Glauber dynamics of a lattice gas on the honeycomb lattice with a site on every edge

Every site of the honeycomb lattice with a site on every edge (each corner site has 3 neighbours; each edge site has 2 neighbours) has a particle (●) or none (○). A configuration's weight has a factor 1/4 per bond with both ends occupied and 2/3 per particle. At rate 1 each site is redrawn given the rest. Bound the generator's least nonzero decay rate Δ, for all large periodic systems whose sides are multiples of 6 cells.

All bounds and ranges are rounded outwards (lower limits down, upper ones up). The percentage width comes from the printed bounds.

Dobrushin's bound. A one-site difference between two coupled copies heals at rate 1. It spreads to a neighbour no faster than its influence, the total variation by which it changes that neighbour's law. So Δ ≥ 1 − Σ influence. Throughout, outside neighbours are treated as independent, even if shared or adjacent, which only adds cases. A site's law, as one neighbour (the partner) changes, with one row for each value of its odds:
other neighbours | odds ●:○ without the partner | P(●) if the partner is ●, ○ | influence
corner site:
●● | 1:24 | 1/97, 1/25 | 72/2425
●○ | 1:6 | 1/25, 1/7 | 18/175
○○ | 2:3 | 1/7, 2/5 | 9/35
edge site:
● | 1:6 | 1/25, 1/7 | 18/175
○ | 2:3 | 1/7, 2/5 | 9/35
Here weighting corner and edge sites 5:4 multiplies each term by the neighbour's weight over the site's, and 1 − max((12/5)·9/35, (5/2)·9/35) gives Δ ≥ 5/14.

Pairs. Minus the generator is a sum H of projectors hₓ = 1 − (conditional average over site x), which commute unless adjacent, so H² ≥ H + Σ{h,h′} over bonds. Also {h,h′} ≥ −c(th + h′/t) for any t > 0, with c the two sites' maximal correlation given the rest. The largest distinct values:
their odds without each other | joint weights | c²
2:3, 2:3 | [[1,6], [6,9]] | 27²/(7·15·7·15) = 81/1225
So the largest c equals the largest influence, and this gains nothing on Dobrushin.

The coefficient of h may depend on the other sites, which h leaves alone. An exact check shows {h,h′} + ah + a′h′ ≥ 0 with these a, listed by the site's odds without its partner, for partner ●, ○:
corner site: 1:24 → 0.19, 0.02; 1:6 → 0.27, 0.07; 2:3 → 0.41, 0.19
edge site: 1:6 → 0.28, 0.14; 2:3 → 0.41, 0.28
Over its bonds, a site's a add up to 3·0.19 = 0.57 amid ●●● (corner); 0.02 + 2·0.27 = 0.56 amid ●●○ (corner); 2·0.07 + 0.41 = 0.55 amid ●○○ (corner); 3·0.19 = 0.57 amid ○○○ (corner); 2·0.28 = 0.56 amid ●● (edge); 0.14 + 0.41 = 0.55 amid ●○ (edge); 2·0.28 = 0.56 amid ○○ (edge). The largest possible sum is 0.57, so Δ ≥ 0.43.

Clusters. A semidefinite program shares the products in H² among the bonds and the connected sets of k sites, so that each set's Σb{h,h′} + Σah is ≥ 0 for every boundary. Then Δ ≥ 1 − Σa, summed over the sets that contain a site.
k | shapes | boundary cases | Δ ≥ (each a constant) | Δ ≥ (each a depends on the neighbours) | unknowns in the latter | seconds
2 | 1 | 6 | 0.370 | 0.459 | 10 | 0.02
3 | 2 | 18 | 0.439 | 0.488 | 33 | 0.03
4 | 2 | 22 | 0.495 | 0.509 | 48 | 0.1
5 | 3 | 37 | 0.514 | 0.515 | 80 | 0.9
Without the positive products of non-neighbours, k = 5 gives 0.478.

Upper bound. Δ ≤ ⟨H²⟩/⟨H⟩ for any test function. Take Σεₓuₓ, with u = 1, 0 on ●, ○ and ε alternating in sign, of size 3:2 on corner and edge sites. With dₓ = hₓuₓ, the ratio is 1 + 2Σ_bonds Re(ε*ε′)⟨dd′⟩/Σ_sites |ε|²⟨d²⟩. Each average lies between its extremes over all boundary conditions of a surrounding patch:
patch | ⟨d²⟩ corner | ⟨d²⟩ edge | ⟨dd′⟩ | Δ ≤
5 sites (0.01 s) | 0.131 to 0.187 | 0.17 to 0.215 | 0.0276 to 0.045 | 0.666
10 sites (0.02 s) | 0.137 to 0.152 | 0.186 to 0.196 | 0.0293 to 0.0336 | 0.586
14 sites (0.03 s) | 0.143 to 0.15 | 0.189 to 0.195 | 0.031 to 0.0332 | 0.558
20 sites (0.5 s) | 0.144 to 0.146 | 0.19 to 0.193 | 0.0316 to 0.0326 | 0.540
Per cell, the last is 1 + (−72·0.0316)/(18·0.146 + 12·0.193). So 0.515 ≤ Δ ≤ 0.540, a width of 4.6% of the upper bound.